Raising a lower bound with T1 and T2 operators, a few at a time: two C–H σ bonds of 1,4-cyclohexadiene with its C6–H14 bond stretched to 2.55 Å

1,4-cyclohexadiene (C₆H₈, SMILES C1=CCC=CC1, with its heavy atoms numbered from the left), with its C6–H14 bond stretched from 1.10 to 2.55 Å. Bond lengths in Å: C6–H13 1.10. We keep 4 electrons in 4 localized RHF/6-31G orbitals, and freeze the other 40. Filled in the mean field: 1 = σ(C6–H13), 2 = σ(C6–H14). Empty: 3 = σ*(C6–H13), 4 = σ*(C6–H14).

Let a_p and b_p remove an up and a down electron from orbital p, and E_pq = a_p†a_q + b_p†b_q. Then H = Σ h_pq E_pq + ½ Σ (pq|rs) (E_pq E_rs − δ_qr E_ps) is defined by these rounded integrals, with h_pq = h_qp and (pq|rs) = (qp|rs) = (rs|pq). Any others are set to zero. That can drop small repulsion integrals. With that and the rounding, this H is only a model of the active space. Energies are in millihartree.
h11 = −1939, h22 = −1224, h33 = −1053, h44 = −1225, h12 = −16, h13 = −91, h14 = −19, h23 = −40, h24 = −177, h34 = −71
(11|11) = 689, (11|22) = 278, (11|33) = 637, (11|44) = 385, (22|22) = 395, (22|33) = 270, (22|44) = 379, (33|33) = 639, (33|44) = 377, (44|44) = 447
(12|12) = 14, (13|13) = 159, (14|14) = 27, (23|23) = 10, (24|24) = 144, (34|34) = 21
(11|12) = −13, (11|13) = 10, (11|14) = −9, (11|23) = 30, (11|24) = 122, (11|34) = −3, (22|12) = 17, (22|13) = 43, (22|14) = 14, (22|23) = −5, (22|24) = −49, (22|34) = 12, (33|12) = −14, (33|13) = −14, (33|14) = −9, (33|23) = 29, (33|24) = 119, (33|34) = −6, (44|12) = 13, (44|13) = 88, (44|14) = 10, (44|24) = 42
(12|13) = 16, (12|14) = 18, (12|23) = 5, (12|34) = 13, (13|14) = 8, (13|23) = −10, (13|24) = 41, (13|34) = −5, (14|23) = 10, (14|24) = 3, (14|34) = 20, (23|24) = 11, (23|34) = 11, (24|34) = −9

E₀ is the lowest energy of this finite-basis H for N↑ = 2 up and N↓ = 2 down electrons. Write u_p = a_p†a_p and d_p = b_p†b_p for the occupations. ⟨H⟩ is linear in the moments, the expectation values of normal-ordered products, which make up the reduced density matrices (RDMs). As H is real, we can take the state to be real, so that a product and its adjoint have the same moment. We also average every state over exchanging up and down, so that ⟨d1⟩ = ⟨u1⟩ and so on. Minimizing ⟨H⟩ over all values of the moments that meet a chosen set of necessary conditions is a semidefinite program, and gives a lower bound (the variational 2-RDM method, or bootstrap).

The N-representability conditions that we impose are:
- Sum rules: ⟨(N↑ − 2)X⟩ = ⟨(N↓ − 2)X⟩ = 0, where X is 1, a_p†a_q or b_p†b_q.
- The square O†O has ⟨O†O⟩ ≥ 0 for every real combination O of the operators in a chosen basis, so that their moment matrix ⟨A†B⟩ is positive semidefinite. It has a block for each way of changing N↑ and N↓, up to exchanging them: a†a (with b†b and 1), a†b, aa, ba, a†a†, a†b†, a and a†. Complete blocks give the P (pair), Q (hole pair) and G (particle–hole) conditions.

For a cubic operator O, the three-body terms cancel in the anticommutator {O†, O} = O†O + OO†, which we take as its square. So ⟨{O†, O}⟩ ≥ 0 is one more condition on the same moments (Erdahl). Cubic operators in the basis get blocks of their own, with entries ⟨{A†, B}⟩. The blocks are a†aa (with b†ba) and b†aa, which if complete give the T2 condition, and aaa and baa, which give T1.

This H is small enough to diagonalize, so we do that first. To make a trial state, we take the main kets of the exact lowest state, and optimize and round their amplitudes. This trial state, which we don't normalize, gives an upper bound. In its kets, pq creates the singlet pair a_p†b_q† + a_q†b_p†, and pp creates a_p†b_p†.
ψ = 1000|11 22⟩ − 329|11 44⟩ − 92|22 33⟩ + 84|11 24⟩ − 40|11 34⟩ + 31|33 44⟩ + 19|12 34⟩ + 16|13 44⟩ − 14|22 44⟩ + 13|11 23⟩ − 10|13 24⟩ − 9|13 22⟩ − 9|22 34⟩ − 8|11 33⟩ − 8|24 33⟩ − 7|12 33⟩ + 7|12 44⟩ + 4|23 44⟩
Its energy is U ≈ −4225.089, and its correlation energy, counted from its first ket, is 67. The orbitals hold 1.98, 1.79, 0.02 and 0.21 electrons. By the gap we mean U minus the lower bound, and by a gain or loss a rise or fall of the lower bound. We also use E₀ to judge our progress and decide when to stop.

We start with every linear and quadratic operator in the basis. The bound is then −4226.891.

At each step we look for single operators or small groups that would rule out the current minimizer, and shortlist them, mainly by cheap estimates that use ψ. We try each candidate by solving again, and keep the one that raises the bound most per operator. Those that we show or work through are picked afterwards: the winner, and a sample that favours large gains and violations. Choices are made before rounding, and ties or very near ties are broken arbitrarily. Gains, losses and computed bounds follow from the rounded gaps, so a very small gain or loss shows as zero. Moments, matrix entries, weights and other diagnostics are each rounded from unrounded values, so they can disagree in the last digits, or show as zero when small. Numbers are computed in floating point unless they are called proved. Proved bounds are rounded outwards, and the windows between them come from the printed numbers, as do percentages. By the minimizer we mean the optimal moments, taken near their analytic centre if they aren't unique.

The dual solution is a certificate: it writes ⟨H⟩ as the bound plus nonnegative terms, such as weighted squares. A term's slack is its value in ψ, so the slacks add up to the gap and show where the bound, or ψ, falls short. In a tight certificate, an operator's square can therefore have a large weight only if the operator nearly annihilates ψ. A certificate's split into squares isn't unique, so squares that we quote in different places can come from different splits. If a square averages to −v at the minimizer, forcing it up to zero should raise the bound by about kv²/2, where k is its stiffness. A new operator often gains more than that, since it allows other squares too. One extra solve gives the stiffness of every square: 1/k = gᵀ(∇²Φ)⁻¹g, where g is the gradient of that average with respect to the independent moments, and Φ = −μ Σ log det is the interior-point solver's barrier, summed over the blocks and scalar inequalities, at the central path's point with μ = gap/200.

Step 1. The gap is 1.802. We try 22 candidates, and show 6.
Terms with most slack, taking at most one from each block: the square of u4 + d4 + 0.94 u2 − 1.88 + … with weight 133 has 0.42; the square of a1†b3 + 0.87 a1†b1 + 0.49 a3†b3 − 0.39 a2†b4 + … with weight 154 has 0.20.
The off-diagonal moments that lower the minimizer's energy most, relative to ψ, are ⟨a1†b2†b4a3⟩ = −0.033 (−0.025 in ψ; coefficient 164 in ⟨H⟩, counting every term with this moment), ⟨a1†b1†b3a3⟩ = −0.095 (−0.091 in ψ; coefficient 318 in ⟨H⟩), ⟨a1†b1†b4a4⟩ = −0.030 (−0.012 in ψ; coefficient 54 in ⟨H⟩) and ⟨d4a1†a3⟩ = −0.0081 (−0.0062 in ψ; coefficient 352 in ⟨H⟩).
add | lowest eigenvector of the enlarged matrix | eigenvalue −v | eigenvector's square in ψ | k | kv²/2 | gain
b1†a3a1, b2†a4a1 | b1†a3a1 − 0.1 b2†a4a1 | −0.0010 | 0.00047 | 590000 | 0.30 | 0.256
b2†a4a3, b3†a4a1, b4†a4a2 | b4†a4a2 − 0.1 b3†a4a1 − 0.04 b2†a4a3 | −0.0010 | 0.00046 | 420000 | 0.21 | 0.255
b3†a3a1, b4†a3a2, b4†a4a2 | 0.7 b4†a4a2 − 0.7 b3†a3a1 + 0.2 b4†a3a2 | −0.00090 | 0.00072 | 380000 | 0.15 | 0.186
b2a3a1, b4a3a1, b1a4a1 | 0.9 b2a3a1 + 0.3 b4a3a1 + 0.1 b1a4a1 | −0.0011 | 0.00047 | 310000 | 0.19 | 0.225
b4a3a1, b3a3a2, b3a4a2 | 0.7 b3a4a2 + 0.7 b4a3a1 + 0.2 b3a3a2 | −0.00090 | 0.00066 | 390000 | 0.16 | 0.174
b2a3a2, b1a4a2 | b1a4a2 + 0.1 b2a3a2 | −0.0010 | 0.00047 | 590000 | 0.30 | 0.256
We keep b1†a3a1 and b2†a4a1. To see why b1†a3a1 and b2†a4a1 go together, note that b1†a3a1|12 34⟩ = −b2†a4a1|11 44⟩. These kets have amplitudes 19 and −329 in ψ, so they cancel in b1†a3a1 − 0.058 b2†a4a1. Its square averages to 0.00028 in ψ, against 0.00072 for b1†a3a1 alone. The new certificate has b2†a4a1 in the square of b1†a3a1 − 0.1 b2†a4a1, with weight 369.

Step 2. The gap is 1.546. We try 28 candidates, and show 7.
(a) The minimizer has ⟨a1†b4†b3a2⟩ = −0.010 (−0.007 in ψ; coefficient 52 in ⟨H⟩) and ⟨a1†b1†b2a2⟩ = 0.009 (0.005 in ψ; coefficient 28 in ⟨H⟩). For A = b2†a3a1, B = b2†a4a2, C = b1†a3a2 and D = b2†a4a1,
⟨{A†, A}⟩ = ⟨u2⟩ + ⟨u1u3⟩ − ⟨u1d2⟩ − ⟨u2d3⟩ = 0.0015
⟨{A†, B}⟩ = ⟨a1†a3†a4a2⟩ = −0.00057, ⟨{B†, B}⟩ = ⟨u2⟩ + ⟨u2u4⟩ − ⟨u2d2⟩ − ⟨u2d4⟩ = 0.0009
⟨{A†, C}⟩ = −⟨a1†b1†b2a2⟩ = −0.0089, ⟨{B†, C}⟩ = −⟨a1†b4†b3a2⟩ = 0.0105, ⟨{C†, C}⟩ = ⟨u1⟩ − ⟨u1d2⟩ − ⟨u1d3⟩ + ⟨u2u3⟩ = 0.108
⟨{A†, D}⟩ = ⟨u1a3†a4⟩ − ⟨d2a3†a4⟩ = 0.0113, ⟨{B†, D}⟩ = ⟨u4a1†a2⟩ − ⟨d2a1†a2⟩ = −0.0054, ⟨{C†, D}⟩ = 0, ⟨{D†, D}⟩ = ⟨u2⟩ + ⟨u1u4⟩ − ⟨u1d2⟩ − ⟨u2d4⟩ = 0.102
So O = A − B + 0.2C − 0.2D has ⟨{O†, O}⟩ = −0.0025, against 0.0018 in ψ.
Adding b1†a3a2, b2†a3a1 and b2†a4a2 would give the enlarged matrix the lowest eigenvalue −0.0013, whose eigenvector's square has stiffness 360000, which suggests a gain of 0.30. They gain 0.364, and separately they gain 0.061, 0.000 and 0.087.
(b) The minimizer has ⟨a1†b4†b3a2⟩ = −0.010 (−0.007 in ψ; coefficient 52 in ⟨H⟩). For A = b1†a3a1, B = b2†a2a1 and C = b2†a4a1,
⟨{A†, A}⟩ = ⟨u1⟩ + ⟨u1u3⟩ − ⟨u1d1⟩ − ⟨u1d3⟩ = 0.0011
⟨{A†, B}⟩ = −⟨a1†b2†b3a2⟩ = −0.00214, ⟨{B†, B}⟩ = ⟨u2⟩ + ⟨u1u2⟩ − ⟨u1d2⟩ − ⟨u2d2⟩ = 0.0061
⟨{A†, C}⟩ = −⟨a1†b4†b3a2⟩ = 0.0105, ⟨{B†, C}⟩ = ⟨u1a2†a4⟩ − ⟨d2a2†a4⟩ = −0.0251, ⟨{C†, C}⟩ = ⟨u2⟩ + ⟨u1u4⟩ − ⟨u1d2⟩ − ⟨u2d4⟩ = 0.102
So O = A − B − 0.34C has ⟨{O†, O}⟩ = −0.00094, against 0.00025 in ψ.
Adding b2†a2a1 would give eigenvalue −0.00044 and stiffness 160000, so we expect 0.015. It gains 0.013.
Gains from other candidates: b1†a4a1 → 0.026; b2†a4a2 → 0.087; b3†a2a1 → 0.057; b3†a4a1 → 0.029; b1a2a1 and b4a4a2 → 0.017.
We keep b1†a3a2, b2†a3a1 and b2†a4a2.

Step 3. The gap is 1.182. We try 26 candidates, and show 7.
Off the diagonal, the energy is lowered most by ⟨a1†b2†b4a3⟩ = −0.032 (−0.025 in ψ; coefficient 164 in ⟨H⟩), ⟨d4a1†a3⟩ = −0.0077 (−0.0062 in ψ; coefficient 352 in ⟨H⟩), ⟨a1†b2†b3a4⟩ = −0.028 (−0.017 in ψ; coefficient 40 in ⟨H⟩) and ⟨a2†b2†b4a4⟩ = −0.2930 (−0.2915 in ψ; coefficient 288 in ⟨H⟩).
The minimizer has ⟨a1†b4†b3a2⟩ = −0.011 (−0.007 in ψ; coefficient 52 in ⟨H⟩). For A = b2†a4a2, B = b3†a3a2, C = b1†a3a1 and D = b1†a3a2,
⟨{A†, A}⟩ = ⟨u2⟩ + ⟨u2u4⟩ − ⟨u2d2⟩ − ⟨u2d4⟩ = 0.00136
⟨{A†, B}⟩ = −⟨a2†b3†b4a3⟩ = −0.00001, ⟨{B†, B}⟩ = ⟨u3⟩ + ⟨u2u3⟩ − ⟨u2d3⟩ − ⟨u3d3⟩ = 0.0030
⟨{A†, C}⟩ = 0, ⟨{B†, C}⟩ = −⟨a1†b2†b1a3⟩ = 0.0001, ⟨{C†, C}⟩ = ⟨u1⟩ + ⟨u1u3⟩ − ⟨u1d1⟩ − ⟨u1d3⟩ = 0.0014
⟨{A†, D}⟩ = −⟨a1†b4†b3a2⟩ = 0.0113, ⟨{B†, D}⟩ = ⟨a1†a3⟩ − ⟨d2a1†a3⟩ − ⟨d3a1†a3⟩ = −0.0093, ⟨{C†, D}⟩ = −⟨d1a1†a2⟩ + ⟨u3a1†a2⟩ = 0.0036, ⟨{D†, D}⟩ = ⟨u1⟩ − ⟨u1d2⟩ − ⟨u1d3⟩ + ⟨u2u3⟩ = 0.108
So O = A − 0.4B + 0.3C − 0.15D has ⟨{O†, O}⟩ = −0.00045, against 0.00067 in ψ.
Adding b3†a3a2 would give eigenvalue −0.00044 and stiffness 200000, so we expect 0.019. It gains 0.041.
Other candidates:
add | eigenvector | −v | in ψ | k | kv²/2 | gain
b1†a2a1 | 0.7 b1†a2a1 + 0.6 b2†a4a2 + 0.4 b2†a3a1 − 0.06 b1†a3a1 + … | −0.00071 | 0.00026 | 100000 | 0.025 | 0.027
b1†a4a1 | 0.6 b2†a4a2 − 0.6 b1†a4a1 − 0.5 b2†a3a1 − 0.2 b1†a3a2 + … | −0.00043 | 0.00083 | 130000 | 0.012 | 0.031
b2†a2a1 | 0.7 b2†a2a1 − 0.5 b1†a3a1 + 0.4 b2†a3a1 − 0.3 b2†a4a2 + … | −0.00061 | 0.00016 | 120000 | 0.022 | 0.034
b2†a3a2 | 0.8 b2†a4a2 − 0.3 b2†a3a1 − 0.3 b1†a3a1 + 0.3 b2†a3a2 + … | −0.00048 | 0.00047 | 350000 | 0.040 | 0.078
b4†a2a1 | 0.7 b2†a3a1 − 0.5 b1†a3a1 + 0.4 b2†a4a2 − 0.1 b4†a2a1 + … | −0.0010 | 0.00047 | 180000 | 0.090 | 0.119
b2a3a1, b4a3a1, b1a4a3 | 0.8 b1a4a3 − 0.6 b2a3a1 − 0.3 b4a3a1 | −0.0010 | 0.00008 | 150000 | 0.075 | 0.057
We keep b4†a2a1, which takes two electrons from σ(C6–H13) and σ(C6–H14) and puts one into σ*(C6–H14). Note that b2†a4a1|11 44⟩ = −b4†a2a1|11 22⟩. These kets have amplitudes −329 and 1000 in ψ, so they cancel in b2†a4a1 − 0.33 b4†a2a1. Its square averages to 0.0075 in ψ, against 0.10 for b2†a4a1 alone. The new certificate has b4†a2a1 in the square of b2†a3a1 + 0.79 b2†a4a2 − 0.72 b1†a3a1 + 0.35 b2†a4a1 − 0.13 b4†a2a1 + …, with weight 110, and its cross terms with b4†a2a1 supply 29 of the coefficient 44 of ⟨a2†b2†b4a3⟩ in ⟨H⟩.

Step 4. The gap is 1.063. We try 25 candidates, and show 12.
Slack in each block or other part of the certificate, leaving out any that rounds to zero: a†a 0.52, a†b 0.12, aa 0.03, ba 0.09, a†a† 0.03, a†b† 0.13, b†aa 0.14.
(a) The minimizer has ⟨u3⟩ = 0.0124 (0.0116 in ψ) and ⟨a1†b2†b1a4⟩ = −0.0012 (−0.0004 in ψ; coefficient 72 in ⟨H⟩). For A = b1a4a3 and B = b2a3a1,
⟨{A†, A}⟩ = 1 − ⟨u1⟩ − ⟨u3⟩ − ⟨u4⟩ + ⟨u1d3⟩ + ⟨u1d4⟩ + ⟨u3u4⟩ = 0.00055
⟨{A†, B}⟩ = −⟨a1†b2†b1a4⟩ = 0.00115, ⟨{B†, B}⟩ = 1 − ⟨u1⟩ − ⟨u2⟩ − ⟨u3⟩ + ⟨u1u3⟩ + ⟨u1d2⟩ + ⟨u2d3⟩ = 0.0009
So O = A − 0.8B has ⟨{O†, O}⟩ = −0.00071, against 0.00037 in ψ.
Adding b2a3a1 and b1a4a3 would give eigenvalue −0.00043 and stiffness 110000, so we expect 0.010. They gain 0.011, though neither helps alone.
(b) The minimizer has ⟨a1†b2†b1a4⟩ = −0.0012 (−0.0004 in ψ; coefficient 72 in ⟨H⟩). For A = b1†a2a1 and B = b2†a4a2,
⟨{A†, A}⟩ = ⟨u1⟩ + ⟨u1u2⟩ − ⟨u1d1⟩ − ⟨u1d2⟩ = 0.00055
⟨{A†, B}⟩ = ⟨a1†b2†b1a4⟩ = −0.00115, ⟨{B†, B}⟩ = ⟨u2⟩ + ⟨u2u4⟩ − ⟨u2d2⟩ − ⟨u2d4⟩ = 0.0009
So O = A + 0.8B has ⟨{O†, O}⟩ = −0.00071, against 0.00037 in ψ.
Adding b1†a2a1 would give eigenvalue −0.00053 and stiffness 120000, so we expect 0.017. It gains 0.019.
(c) The minimizer has ⟨a1†b4†b3a2⟩ = −0.0087 (−0.0068 in ψ; coefficient 52 in ⟨H⟩). For A = b2†a4a2, B = b4†a4a2 and C = b1†a3a2,
⟨{A†, A}⟩ = ⟨u2⟩ + ⟨u2u4⟩ − ⟨u2d2⟩ − ⟨u2d4⟩ = 0.00094
⟨{A†, B}⟩ = ⟨a2†a4⟩ − ⟨d2a2†a4⟩ − ⟨d4a2†a4⟩ = −0.00089, ⟨{B†, B}⟩ = ⟨u4⟩ + ⟨u2u4⟩ − ⟨u2d4⟩ − ⟨u4d4⟩ = 0.0023
⟨{A†, C}⟩ = −⟨a1†b4†b3a2⟩ = 0.0087, ⟨{B†, C}⟩ = −⟨a1†b4†b3a4⟩ = 0.0026, ⟨{C†, C}⟩ = ⟨u1⟩ − ⟨u1d2⟩ − ⟨u1d3⟩ + ⟨u2u3⟩ = 0.109
So O = A + 0.4B − 0.1C has ⟨{O†, O}⟩ = −0.00026, against 0.00044 in ψ.
Adding b4†a4a2 would give eigenvalue −0.00036 and stiffness 1000000, so we expect 0.065. It gains 0.103.
Gains from other candidates: b2†a2a1 → 0.027; b2†a3a2 → 0.088; b2†a4a3 → 0.046; b3†a3a1 → 0.010; b3†a3a2 → 0.035; b3†a4a3 → 0.011; b4†a4a1 → 0.007; b4†a3a2 → 0.023; b4†a4a3 → 0.012.
We keep b4†a4a2, which takes two electrons from σ(C6–H14) and σ*(C6–H14) and puts one into σ*(C6–H14).

Step 5. The gap is 0.960. We try 24 candidates, and show 10.
Terms with most slack: the square of a1†a3 + b1†b3 + 0.87 u4 − 1.63 + … with weight 146 has 0.16; the square of b2†a3a1 − 0.91 b2†a4a2 − 0.22 b4†a4a2 + 0.14 b1†a3a2 + … with weight 300 has 0.09.
(a) The minimizer has ⟨a1†b4†b3a2⟩ = −0.0087 (−0.0068 in ψ; coefficient 52 in ⟨H⟩) and ⟨a2†b3†b4a3⟩ = −0.00036 (−0.00007 in ψ; coefficient 44 in ⟨H⟩). For A = b2†a4a2, B = b1†a3a1, C = b3†a3a2 and D = b1†a3a2,
⟨{A†, A}⟩ = ⟨u2⟩ + ⟨u2u4⟩ − ⟨u2d2⟩ − ⟨u2d4⟩ = 0.00111
⟨{A†, B}⟩ = 0, ⟨{B†, B}⟩ = ⟨u1⟩ + ⟨u1u3⟩ − ⟨u1d1⟩ − ⟨u1d3⟩ = 0.00118
⟨{A†, C}⟩ = −⟨a2†b3†b4a3⟩ = 0.00036, ⟨{B†, C}⟩ = −⟨a1†b2†b1a3⟩ = 0.00019, ⟨{C†, C}⟩ = ⟨u3⟩ + ⟨u2u3⟩ − ⟨u2d3⟩ − ⟨u3d3⟩ = 0.00342
⟨{A†, D}⟩ = −⟨a1†b4†b3a2⟩ = 0.00869, ⟨{B†, D}⟩ = −⟨d1a1†a2⟩ + ⟨u3a1†a2⟩ = 0.0032, ⟨{C†, D}⟩ = ⟨a1†a3⟩ − ⟨d2a1†a3⟩ − ⟨d3a1†a3⟩ = −0.0092, ⟨{D†, D}⟩ = ⟨u1⟩ − ⟨u1d2⟩ − ⟨u1d3⟩ + ⟨u2u3⟩ = 0.1088
So O = A + 0.4B − 0.4C − 0.13D has ⟨{O†, O}⟩ = −0.00021, against 0.00047 in ψ.
Adding b3†a3a2 would give eigenvalue −0.00027 and stiffness 180000, so we expect 0.007. It gains 0.016.
(b) The minimizer has ⟨a1†b2†b1a4⟩ = −0.0013 (−0.0004 in ψ; coefficient 72 in ⟨H⟩) and ⟨a1†b4†b1a4⟩ = −0.0010 (−0.0003 in ψ; coefficient 54 in ⟨H⟩). For A = b1†a2a1, B = b2†a4a2 and C = b4†a4a2,
⟨{A†, A}⟩ = ⟨u1⟩ + ⟨u1u2⟩ − ⟨u1d1⟩ − ⟨u1d2⟩ = 0.0006
⟨{A†, B}⟩ = ⟨a1†b2†b1a4⟩ = −0.0013, ⟨{B†, B}⟩ = ⟨u2⟩ + ⟨u2u4⟩ − ⟨u2d2⟩ − ⟨u2d4⟩ = 0.0011
⟨{A†, C}⟩ = ⟨a1†b4†b1a4⟩ = −0.0010, ⟨{B†, C}⟩ = ⟨a2†a4⟩ − ⟨d2a2†a4⟩ − ⟨d4a2†a4⟩ = −0.0006, ⟨{C†, C}⟩ = ⟨u4⟩ + ⟨u2u4⟩ − ⟨u2d4⟩ − ⟨u4d4⟩ = 0.0024
So O = A + 0.8B + 0.5C has ⟨{O†, O}⟩ = −0.0017, against 0.00017 in ψ.
Adding b1†a2a1 would give eigenvalue −0.0010 and stiffness 130000, so we expect 0.065. It gains 0.051.
Gains from other candidates: b1†a4a1 → 0.056; b1†a4a1, b3†a2a1 and b4†a4a3 → 0.193; b1†a4a1 and b4†a4a3 → 0.121; b1†a4a2 → 0.057; b1†a4a3 → 0.022; b3†a2a1 → 0.060; b3†a4a3 → 0.024; b2a3a1 and b1a4a3 → 0.010.
We keep b1†a4a1, b3†a2a1 and b4†a4a3.

Step 6. The gap is 0.767. We try 23 candidates, and show 9.
Slack by part: a†a 0.45, a†b 0.07, aa 0.03, ba 0.06, a†a† 0.03, a†b† 0.08, b†aa 0.05.
add | eigenvector | −v | in ψ | k | kv²/2 | gain
b1†a2a1 | 0.8 b1†a2a1 − 0.4 b1†a4a1 + 0.3 b4†a4a2 − 0.3 b1†a3a1 + … | −0.00045 | 0.00015 | 68000 | 0.007 | 0.012
b1†a4a2 | b1†a4a2 + 0.2 b1†a4a1 + 0.1 b1†a3a2 + 0.1 b1†a3a1 + … | −0.00054 | 0.00012 | 780000 | 0.11 | 0.147
b3†a4a1 | 0.9 b1†a4a1 + 0.5 b2†a4a2 + 0.2 b1†a3a1 − 0.06 b3†a4a1 + … | −0.00016 | 0.000090 | 710000 | 0.009 | 0.015
b3†a4a1, b3†a3a2 | 0.7 b3†a3a2 − 0.5 b2†a4a2 + 0.4 b4†a4a3 − 0.3 b4†a4a2 + … | −0.0014 | 0.00027 | 65000 | 0.064 | 0.065
b3†a3a2 | 0.6 b2†a4a2 − 0.5 b3†a3a2 − 0.5 b1†a4a1 − 0.3 b4†a4a3 + … | −0.00090 | 0.00023 | 130000 | 0.053 | 0.055
b4†a3a1 | 0.8 b4†a3a1 − 0.4 b2†a3a1 + 0.3 b1†a4a1 + 0.1 b4†a4a2 + … | −0.00015 | 0.000090 | 360000 | 0.004 | 0.013
b4†a3a2 | 0.7 b2†a3a1 − 0.6 b4†a4a3 + 0.3 b2†a4a2 − 0.2 b4†a3a2 + … | −0.00018 | 0.00025 | 220000 | 0.004 | 0.006
b3a2a1, b4a3a1, b3a3a2 | 0.9 b3a2a1 + 0.4 b4a3a1 + 0.09 b3a3a2 | −0.00071 | 0.00020 | 100000 | 0.025 | 0.028
b4a4a2, b1a4a3 | 0.8 b4a4a2 + 0.6 b1a4a3 | −0.00026 | 0.00028 | 270000 | 0.009 | 0.009
We keep b1†a4a2, which takes two electrons from σ(C6–H14) and σ*(C6–H14) and puts one into σ(C6–H13). Note that (b1†a4a2)†|11 34⟩ = −(b1†a3a2)†|11 44⟩. These kets have amplitudes −40 and −329 in ψ, so they cancel in the adjoint of b1†a4a2 + 0.12 b1†a3a2. Its square averages to 0.00059 in ψ, against 0.0019 for b1†a4a2 alone. The new certificate has b1†a4a2 in the square of b1†a4a2 + 0.2 b1†a3a1 + 0.14 b1†a3a2 + 0.04 b4†a2a1 + …, with weight 473, and its cross terms with b1†a4a2 supply 35 of the coefficient 54 of ⟨a1†b1†b4a4⟩ in ⟨H⟩.

Step 7. The gap is 0.620. We try 23 candidates, and show 11.
Terms with most slack: the square of a2†a4 + b2†b4 + a1†a3 + b1†b3 + … with weight 82 has 0.15; the square of a1†b1 + 0.97 a2†b2 − 0.3 a4†b4 − 0.27 a1†b3 + … with weight 97 has 0.05.
(a) The minimizer has ⟨d2a2†a3⟩ = 0.0124 (0.0112 in ψ; coefficient −20 in ⟨H⟩) and ⟨u3d4⟩ = 0.0046 (0.0037 in ψ). For A = b3†a4a2, B = b2†a4a2 and C = b1†a4a1,
⟨{A†, A}⟩ = ⟨u3⟩ + ⟨u2u4⟩ − ⟨u2d3⟩ − ⟨u3d4⟩ = 0.00023
⟨{A†, B}⟩ = ⟨a2†a3⟩ − ⟨d2a2†a3⟩ − ⟨d4a2†a3⟩ = −0.00063, ⟨{B†, B}⟩ = ⟨u2⟩ + ⟨u2u4⟩ − ⟨u2d2⟩ − ⟨u2d4⟩ = 0.00094
⟨{A†, C}⟩ = −⟨a1†b2†b1a3⟩ = 0.00013, ⟨{B†, C}⟩ = −⟨a1†b2†b1a2⟩ = −0.00121, ⟨{C†, C}⟩ = ⟨u1⟩ + ⟨u1u4⟩ − ⟨u1d1⟩ − ⟨u1d4⟩ = 0.0023
So O = A + 0.9B + 0.4C has ⟨{O†, O}⟩ = −0.00054, against 0.00037 in ψ.
Adding b3†a4a2 would give eigenvalue −0.00047 and stiffness 480000, so we expect 0.053. It gains 0.076.
(b) The minimizer has ⟨u3d4⟩ = 0.0046 (0.0037 in ψ) and ⟨a2†b3†b4a3⟩ = −0.0007 (−0.0001 in ψ; coefficient 44 in ⟨H⟩). For A = b3†a4a3, B = b1†a4a1 and C = b4†a4a2,
⟨{A†, A}⟩ = ⟨u3⟩ + ⟨u3u4⟩ − ⟨u3d3⟩ − ⟨u3d4⟩ = 0.00064
⟨{A†, B}⟩ = −⟨a1†b3†b1a3⟩ = −0.00115, ⟨{B†, B}⟩ = ⟨u1⟩ + ⟨u1u4⟩ − ⟨u1d1⟩ − ⟨u1d4⟩ = 0.0023
⟨{A†, C}⟩ = −⟨a2†b3†b4a3⟩ = 0.00066, ⟨{B†, C}⟩ = −⟨a1†b2†b1a4⟩ = 0.00044, ⟨{C†, C}⟩ = ⟨u4⟩ + ⟨u2u4⟩ − ⟨u2d4⟩ − ⟨u4d4⟩ = 0.0021
So O = A + 0.5B − 0.4C has ⟨{O†, O}⟩ = −0.00030, against 0.00041 in ψ.
Adding b3†a4a3 would give eigenvalue −0.00057 and stiffness 330000, so we expect 0.054. It gains 0.069.
(c) The minimizer has ⟨u3d4⟩ = 0.0046 (0.0037 in ψ) and ⟨u4d4⟩ = 0.0970 (0.0966 in ψ). For A = b4†a4a3 and B = b2†a4a3,
⟨{A†, A}⟩ = ⟨u4⟩ + ⟨u3u4⟩ − ⟨u3d4⟩ − ⟨u4d4⟩ = 0.00594
⟨{A†, B}⟩ = ⟨a2†a4⟩ − ⟨d3a2†a4⟩ − ⟨d4a2†a4⟩ = 0.0732, ⟨{B†, B}⟩ = ⟨u2⟩ − ⟨u2d3⟩ − ⟨u2d4⟩ + ⟨u3u4⟩ = 0.880
So O = A − 0.08B has ⟨{O†, O}⟩ = −0.00014, against 0.00018 in ψ.
Adding b2†a4a3 would give eigenvalue −0.00078 and stiffness 180000, so we expect 0.055. It gains 0.050.
Gains from other candidates: b1†a2a1 → 0.069; b1†a4a3 → 0.016; b2†a3a2 → 0.029; b3†a3a1 → 0.049; b3†a3a2 → 0.030; b2a3a1, b3a4a1 and b1a4a3 → 0.018; b1a4a1 and b1a4a3 → 0.006; b1a3a2, b3a3a2 and b1a4a3 → 0.034.
We keep b3†a4a2, which takes two electrons from σ(C6–H14) and σ*(C6–H14) and puts one into σ*(C6–H13).

Step 8. The gap is 0.544. We try 22 candidates, and show 10.
add | eigenvector | −v | in ψ | k | kv²/2 | gain
b1†a2a1 | 0.8 b1†a2a1 − 0.4 b1†a4a2 + 0.3 b4†a4a2 + 0.2 b2†a3a1 + … | −0.00065 | 0.00015 | 180000 | 0.038 | 0.068
b2†a2a1 | 0.8 b2†a2a1 + 0.3 b3†a4a2 + 0.3 b1†a4a2 − 0.3 b2†a4a2 + … | −0.00061 | 0.000040 | 270000 | 0.050 | 0.058
b2†a4a3, b3†a4a1, b3†a3a2 | 0.6 b3†a3a2 − 0.5 b4†a4a2 − 0.5 b2†a4a2 − 0.3 b4†a4a3 + … | −0.0012 | 0.00018 | 81000 | 0.058 | 0.147
b3†a3a1 | 0.9 b1†a4a2 − 0.3 b3†a3a1 + 0.2 b1†a4a1 − 0.2 b3†a4a2 + … | −0.00010 | 0.000059 | 2800000 | 0.014 | 0.033
b3†a4a1, b3†a3a2, b3†a4a3 | 0.5 b2†a4a2 + 0.5 b4†a4a2 − 0.5 b3†a4a3 − 0.4 b3†a3a2 + … | −0.0010 | 0.00021 | 79000 | 0.040 | 0.136
b3†a3a2 | 0.6 b2†a4a2 − 0.5 b1†a4a1 − 0.5 b3†a3a2 + 0.2 b4†a4a2 + … | −0.00063 | 0.00010 | 170000 | 0.034 | 0.040
b3†a4a3 | 0.7 b3†a4a3 + 0.5 b1†a4a1 − 0.4 b4†a4a2 − 0.3 b2†a4a2 + … | −0.00056 | 0.00010 | 350000 | 0.055 | 0.083
b2a2a1, b4a2a1 | b4a2a1 − 0.08 b2a2a1 | −0.00015 | 0.00017 | 440000 | 0.005 | 0.004
b3a2a1, b4a3a1, b3a3a2 | 0.9 b3a2a1 + 0.5 b4a3a1 + 0.09 b3a3a2 | −0.00059 | 0.00022 | 140000 | 0.024 | 0.021
b3a2a1, b1a3a2, b1a4a3 | 0.6 b1a4a3 − 0.6 b3a2a1 − 0.5 b1a3a2 | −0.00034 | 0.00014 | 130000 | 0.008 | 0.015
We keep b3†a4a3, which takes two electrons from σ*(C6–H13) and σ*(C6–H14) and puts one into σ*(C6–H13). The new certificate has b3†a4a3 in the square of b3†a4a3 + 0.94 b1†a4a1 + 0.33 b2†a3a1 − 0.12 b4†a4a3 + …, with weight 181, and its cross terms with b3†a4a3 supply −45 of the coefficient −284 of ⟨a3†a4⟩ in ⟨H⟩.

Step 9. The gap is 0.461. We try 22 candidates, and show 6.
Terms with most slack: the square of a2†a4 + b2†b4 + 0.33 a4†a2 + 0.33 b4†b2 + … with weight 112 has 0.18.
add | eigenvector | −v | in ψ | k | kv²/2 | gain
b1†a2a1 | 0.7 b1†a2a1 − 0.4 b1†a4a2 − 0.4 b1†a4a1 + 0.3 b4†a4a2 + … | −0.00072 | 0.000075 | 120000 | 0.031 | 0.055
b1†a4a3, b2†a2a1, b3†a3a2, b4†a4a1, b4†a3a2 | 0.5 b3†a3a2 + 0.4 b2†a2a1 − 0.4 b4†a4a1 − 0.4 b3†a4a3 + … | −0.0010 | 0.00008 | 120000 | 0.060 | 0.283
b2†a2a1 | 0.8 b2†a2a1 − 0.4 b2†a4a2 + 0.2 b3†a4a2 + 0.2 b1†a4a2 + … | −0.00053 | 0.000034 | 170000 | 0.024 | 0.042
b2†a4a3 | 0.9 b4†a4a3 + 0.3 b1†a3a1 + 0.2 b4†a4a2 − 0.08 b2†a4a3 + … | −0.00051 | 0.000029 | 260000 | 0.034 | 0.043
b3†a3a2 | 0.7 b3†a4a3 − 0.6 b3†a3a2 − 0.3 b4†a4a3 + 0.2 b2†a4a2 + … | −0.00061 | 0.000071 | 52000 | 0.010 | 0.018
b1a3a1, b1a3a2, b3a3a2, b1a4a3 | 0.9 b1a4a3 − 0.5 b1a3a2 + 0.2 b1a3a1 + 0.07 b3a3a2 | −0.00071 | 0.00011 | 63000 | 0.016 | 0.018
We keep b1†a4a3, b2†a2a1, b3†a3a2, b4†a4a1 and b4†a3a2.

Step 10. The gap is 0.178. We try 13 candidates, and show 7.
Slack by part: a†a 0.065, a†b 0.005, ba 0.019, a†b† 0.047, b†aa 0.042.
Terms with most slack: the square of a1†a3 + b1†b3 + 0.12 a2†a4 + 0.14 + … with weight 403 has 0.061; the square of a2†b2† + 0.32 a1†b1† + 0.31 a4†b4† − 0.13 a2†b4† + … with weight 361 has 0.038; the square of b3†a4a2 + 0.69 b3†a3a2 + 0.65 b2†a2a1 + 0.64 b4†a4a2 + … with weight 171 has 0.022.
add | eigenvector | −v | in ψ | k | kv²/2 | gain
b1†a2a1 | 0.8 b1†a2a1 + 0.5 b2†a2a1 − 0.2 b3†a4a3 − 0.2 b1†a3a1 + … | −0.00018 | 0.000036 | 850000 | 0.014 | 0.036
b2†a3a2 | 0.5 b2†a3a1 + 0.5 b2†a3a2 + 0.4 b1†a3a1 + 0.3 b1†a4a1 + … | −0.000083 | 0.000016 | 1200000 | 0.004 | 0.010
b2†a4a3 | 0.7 b4†a4a3 − 0.4 b3†a4a2 − 0.3 b1†a4a1 − 0.09 b2†a4a3 + … | −0.00011 | 0.000027 | 920000 | 0.006 | 0.011
b3†a3a1 | 0.5 b3†a3a1 − 0.5 b2†a2a1 − 0.3 b2†a4a2 − 0.3 b4†a4a2 + … | −0.00010 | 0.000013 | 2600000 | 0.013 | 0.017
b3†a4a1 | 0.5 b3†a4a3 − 0.5 b2†a4a2 − 0.4 b1†a4a1 + 0.1 b3†a4a1 + … | −0.00022 | 0.000020 | 980000 | 0.024 | 0.032
b4†a3a1 | 0.7 b4†a3a1 + 0.3 b1†a4a1 + 0.3 b1†a3a1 − 0.3 b3†a4a3 + … | −0.00016 | 0.000015 | 430000 | 0.006 | 0.013
b1a3a2, b3a3a2, b1a4a3 | 0.9 b1a4a3 − 0.5 b1a3a2 + 0.06 b3a3a2 | −0.000028 | 0.000084 | 1200000 | <0.001 | 0.000
We keep b1†a2a1, which takes two electrons from σ(C6–H13) and σ(C6–H14) and puts one into σ(C6–H13). Note that (b1†a2a1)†|13 44⟩ = (b1†a3a2)†|11 44⟩. These kets have amplitudes 16 and −329 in ψ, so they cancel in the adjoint of b1†a2a1 + 0.049 b1†a3a2. Its square averages to 0.00013 in ψ, against 0.00047 for b1†a2a1 alone. The new certificate has b1†a2a1 in the square of b1†a2a1 + 0.4 b2†a2a1 + 0.36 b3†a3a2 − 0.34 b4†a4a1 + …, with weight 313, and its cross terms with b1†a2a1 supply 225 of the coefficient 318 of ⟨a1†b3†b1a3⟩ in ⟨H⟩.

Step 11. The gap is 0.142. We try 8 candidates, and show 5.
add | eigenvector | −v | in ψ | k | kv²/2 | gain
b2†a3a2 | 0.5 b2†a3a2 + 0.4 b1†a3a1 + 0.4 b2†a4a2 + 0.3 b2†a2a1 + … | −0.000043 | 0.0000019 | 2300000 | 0.002 | 0.005
b2†a4a3 | 0.6 b4†a4a3 − 0.4 b2†a4a2 − 0.4 b3†a4a2 − 0.07 b2†a4a3 + … | −0.000044 | 0.000016 | 1800000 | 0.002 | 0.006
b3†a3a1 | 0.6 b2†a2a1 − 0.6 b3†a3a1 − 0.3 b4†a4a1 + 0.3 b1†a4a1 + … | −0.000038 | 0.0000041 | 3300000 | 0.002 | 0.004
b3†a4a1 | 0.5 b2†a4a2 + 0.5 b1†a4a1 − 0.4 b4†a4a1 − 0.1 b3†a4a1 + … | −0.000047 | 0.0000060 | 2200000 | 0.002 | 0.006
b4†a3a1 | 0.7 b4†a3a1 + 0.4 b1†a4a1 − 0.3 b3†a4a3 + 0.2 b3†a3a2 + … | −0.000094 | 0.0000085 | 520000 | 0.002 | 0.007
We keep b4†a3a1, which takes two electrons from σ(C6–H13) and σ*(C6–H13) and puts one into σ*(C6–H14). Since b4†a3a1 takes an electron from the nearly empty σ*(C6–H13), and its adjoint puts an electron into the nearly full σ(C6–H13), both nearly annihilate ψ, and its square averages to only 0.0005 there. The new certificate has b4†a3a1 in the square of b4†a3a1 − 0.94 b1†a4a2 + 0.67 b3†a4a2 + 0.57 b2†a4a2 + …, with weight 147.

With 20 operators added, the bound is −4225.224 and the gap is 0.135. We stop here, because little is left to gain in this way.

To judge what completing one block would gain, we can add up kv²/2 over the negative eigenvectors that it would have at the last minimizer:
block | lowest eigenvalue | Σ kv²/2 | gain
a†aa | −0.00090 | 0.14 | 0.099
b†aa | −0.000025 | 0.006 | 0.008
aaa | 0 | 0 | 0.000
baa | −0.000025 | 0.006 | 0.008
Completing every cubic block would leave a gap of 0.036.

To see which of the first 10 choices still matter, we take each out of the final basis in turn:
operators | gain when added | loss if removed now
b1†a3a1, b2†a4a1 | 0.256 | 0.037
b1†a3a2, b2†a3a1, b2†a4a2 | 0.364 | 0.264
b4†a2a1 | 0.119 | 0.173
b4†a4a2 | 0.103 | 0.013
b1†a4a1, b3†a2a1, b4†a4a3 | 0.193 | 0.045
b1†a4a2 | 0.147 | 0.048
b3†a4a2 | 0.076 | 0.024
b3†a4a3 | 0.083 | 0.006
b1†a4a3, b2†a2a1, b3†a3a2, b4†a4a1, b4†a3a2 | 0.283 | 0.262
b1†a2a1 | 0.036 | 0.030

Call an orbital full if it holds over 1.5 electrons in ψ, empty if under 0.5, and otherwise half-full. This is what the bound loses when a whole class of operators is taken out of the basis, leaving aside the constant and any linear operators:
takes electrons from | puts them into | operators | loss
full, full | full | 2 | 0.190
empty, full | full | 7 | 0.732
empty, empty | full | 1 | 0.071
full, full | empty | 2 | 0.329
empty, full | empty | 6 | 0.416
empty, empty | empty | 2 | 0.011

The sum-of-squares certificate for the conditions that we chose, rounded to rational numbers and verified in exact arithmetic, proves E₀ ≥ −4225.224. These are some of its main squares:
weight | operator | slack
363 | a2†b2† + 0.31 a4†b4† + 0.17 a1†b2† + 0.17 a2†b1† + … | 0.038
436 | b1†a4a2 − 0.45 b3†a4a2 − 0.32 b4†a3a1 − 0.25 b1†a3a1 + … | 0.002
378 | b1†a2a1 − 0.46 b4†a4a1 + 0.4 b2†a2a1 + 0.39 b3†a3a2 + … | 0.020
358 | b1†a4a1 + 0.51 b3†a4a3 − 0.21 b3†a4a2 + 0.21 b3†a3a2 + … | 0.001
328 | b2†a4a2 + 0.51 b4†a4a2 + 0.33 b1†a3a1 − 0.22 b2†a2a1 + … | 0.003
172 | b4†a4a2 + 0.64 b4†a4a1 − 0.6 b2†a2a1 + 0.4 b2†a3a1 + … | 0.004
Note that a2†b2†|11 44⟩ = a4†b4†|11 22⟩. These kets have amplitudes −329 and 1000 in ψ, so they cancel in a2†b2† + 0.33 a4†b4†. Its square averages to 0.0032 in ψ, against 0.10 for a2†b2† alone.

With the trial state, we have proved −4225.224 ≤ E₀ ≤ −4225.088, a window of 0.136, or 0.20% of ψ's correlation energy. Our earlier diagonalization gave E₀ ≈ −4225.125, so the lower bound is off by 0.099 and the upper by 0.037.